A rotor, row by row in Fourier space

(a) A particle on a ring has H = (p − 1/4)² + V on 2π-periodic functions, with p = −i d/dθ and V = −cos θ − cos 3θ. Enclose its lowest energy E₀.
(b) As in (a), with V = −10 cos θ − cos 3θ.

Bounds are rounded outwards (lower ones down, upper ones up). Gaps and percentages come from the rounded numbers as printed.

(a) On e^(inθ), H has the diagonal dₙ = (n − 1/4)², with −1/2 at distance 1 and −1/2 at distance 3. For weights wₙ > 0, 2|ab| ≤ ta² + b²/t with t = wₘ/wₙ on each link shows that H ≥ E if (dₙ − E)wₙ ≥ Σ|Hₙₘ|wₘ, summed over m ≠ n, in every row. Start from w = 1 and raise the weights to the least integers that work.

For E = −2/3 the weights are 3, 7, 5, 2 at n = −1, …, 2:
  n = −1: (107/48)·3 = 107/16 ≥ (1/2)(1 + 7) + (1/2)(1 + 2) = 11/2
  n = 0: (35/48)·7 = 245/48 ≥ (1/2)(3 + 5) + (1/2)(1 + 1) = 5
  n = 1: (59/48)·5 = 295/48 ≥ (1/2)(7 + 2) + (1/2)(1 + 1) = 11/2
  n = 2: (179/48)·2 = 179/24 ≥ (1/2)(5 + 1) + (1/2)(3 + 1) = 5
Further out w = 1, the left side is at least 275/48 and the right at most 11/2. So E₀ ≥ −2/3 > −0.667.

For E = −1/2 the weights are 2, 3, 8, 25, 16, 4, 2 at n = −3, …, 3:
  n = −3: (177/16)·2 = 177/8 ≥ (1/2)(1 + 3) + (1/2)(1 + 25) = 15
  n = −2: (89/16)·3 = 267/16 ≥ (1/2)(2 + 8) + (1/2)(1 + 16) = 27/2
  n = −1: (33/16)·8 = 33/2 ≥ (1/2)(3 + 25) + (1/2)(1 + 4) = 33/2
  n = 0: (9/16)·25 = 225/16 ≥ (1/2)(8 + 16) + (1/2)(2 + 2) = 14
  n = 1: (17/16)·16 = 17 ≥ (1/2)(25 + 4) + (1/2)(3 + 1) = 33/2
  n = 2: (57/16)·4 = 57/4 ≥ (1/2)(16 + 2) + (1/2)(8 + 1) = 27/2
  n = 3: (129/16)·2 = 129/8 ≥ (1/2)(4 + 1) + (1/2)(25 + 1) = 31/2
Further out w = 1, the left side is at least 233/16 and the right at most 10. So E₀ ≥ −1/2 = −0.5.

The amplitudes 1, 1, 4, 13, 8, 2, 1 from n = −3 give E₀ ≤ [169/16 + 81/16 + 25 + 169/16 + 36 + 49/4 + 121/16 − (1 + 4 + 52 + 104 + 16 + 2) − (13 + 8 + 8 + 13)]/(1 + 1 + 16 + 169 + 64 + 4 + 1) = −57/128 < −0.445.

So −0.500 ≤ E₀ ≤ −0.445, a gap of 3.6% of the zero-point energy (1.54). Numerically (uncertified) E₀ ≈ −0.4588. On the same scale the lower bounds −0.667 and −0.500 miss it by 14% and 2.7%, and the upper by 0.90%.

(b) On e^(inθ), H has the diagonal dₙ = (n − 1/4)², with −5 at distance 1 and −1/2 at distance 3.

For E = −17/2 the weights are 2, 5, 10, 14, 13, 8, 4, 2 at n = −3, …, 4:
  n = −3: (305/16)·2 = 305/8 ≥ 5(1 + 5) + (1/2)(1 + 14) = 75/2
  n = −2: (217/16)·5 = 1085/16 ≥ 5(2 + 10) + (1/2)(1 + 13) = 67
  n = −1: (161/16)·10 = 805/8 ≥ 5(5 + 14) + (1/2)(1 + 8) = 199/2
  n = 0: (137/16)·14 = 959/8 ≥ 5(10 + 13) + (1/2)(2 + 4) = 118
  n = 1: (145/16)·13 = 1885/16 ≥ 5(14 + 8) + (1/2)(5 + 2) = 227/2
  n = 2: (185/16)·8 = 185/2 ≥ 5(13 + 4) + (1/2)(10 + 1) = 181/2
  n = 3: (257/16)·4 = 257/4 ≥ 5(8 + 2) + (1/2)(14 + 1) = 115/2
  n = 4: (361/16)·2 = 361/8 ≥ 5(4 + 1) + (1/2)(13 + 1) = 32
Further out w = 1, the left side is at least 425/16 and the right at most 41/2. So E₀ ≥ −17/2 = −8.5.

For E = −83/10 the weights are 3, 7, 17, 34, 47, 42, 25, 11, 4, 2 at n = −4, …, 5:
  n = −4: (2109/80)·3 = 6327/80 ≥ 5(1 + 7) + (1/2)(1 + 34) = 115/2
  n = −3: (1509/80)·7 = 10563/80 ≥ 5(3 + 17) + (1/2)(1 + 47) = 124
  n = −2: (1069/80)·17 = 18173/80 ≥ 5(7 + 34) + (1/2)(1 + 42) = 453/2
  n = −1: (789/80)·34 = 13413/40 ≥ 5(17 + 47) + (1/2)(3 + 25) = 334
  n = 0: (669/80)·47 = 31443/80 ≥ 5(34 + 42) + (1/2)(7 + 11) = 389
  n = 1: (709/80)·42 = 14889/40 ≥ 5(47 + 25) + (1/2)(17 + 4) = 741/2
  n = 2: (909/80)·25 = 4545/16 ≥ 5(42 + 11) + (1/2)(34 + 2) = 283
  n = 3: (1269/80)·11 = 13959/80 ≥ 5(25 + 4) + (1/2)(47 + 1) = 169
  n = 4: (1789/80)·4 = 1789/20 ≥ 5(11 + 2) + (1/2)(42 + 1) = 173/2
  n = 5: (2469/80)·2 = 2469/40 ≥ 5(4 + 1) + (1/2)(25 + 1) = 38
Further out w = 1, the left side is at least 2869/80 and the right at most 29. So E₀ ≥ −83/10 = −8.3.

The amplitudes 1, 2, 5, 10, 14, 13, 7, 3, 1 from n = −4 give E₀ ≤ [289/16 + 169/4 + 2025/16 + 625/4 + 49/4 + 1521/16 + 2401/16 + 1089/16 + 225/16 − 10(2 + 10 + 50 + 140 + 182 + 91 + 21 + 3) − (10 + 28 + 65 + 70 + 42 + 13)]/(1 + 4 + 25 + 100 + 196 + 169 + 49 + 9 + 1) = −36283/4432 < −8.186.

So −8.300 ≤ E₀ ≤ −8.186, a gap of 4.1% of the zero-point energy (2.79). Numerically (uncertified) E₀ ≈ −8.2121. On the same scale the lower bounds −8.500 and −8.300 miss it by 10% and 3.2%, and the upper by 0.94%.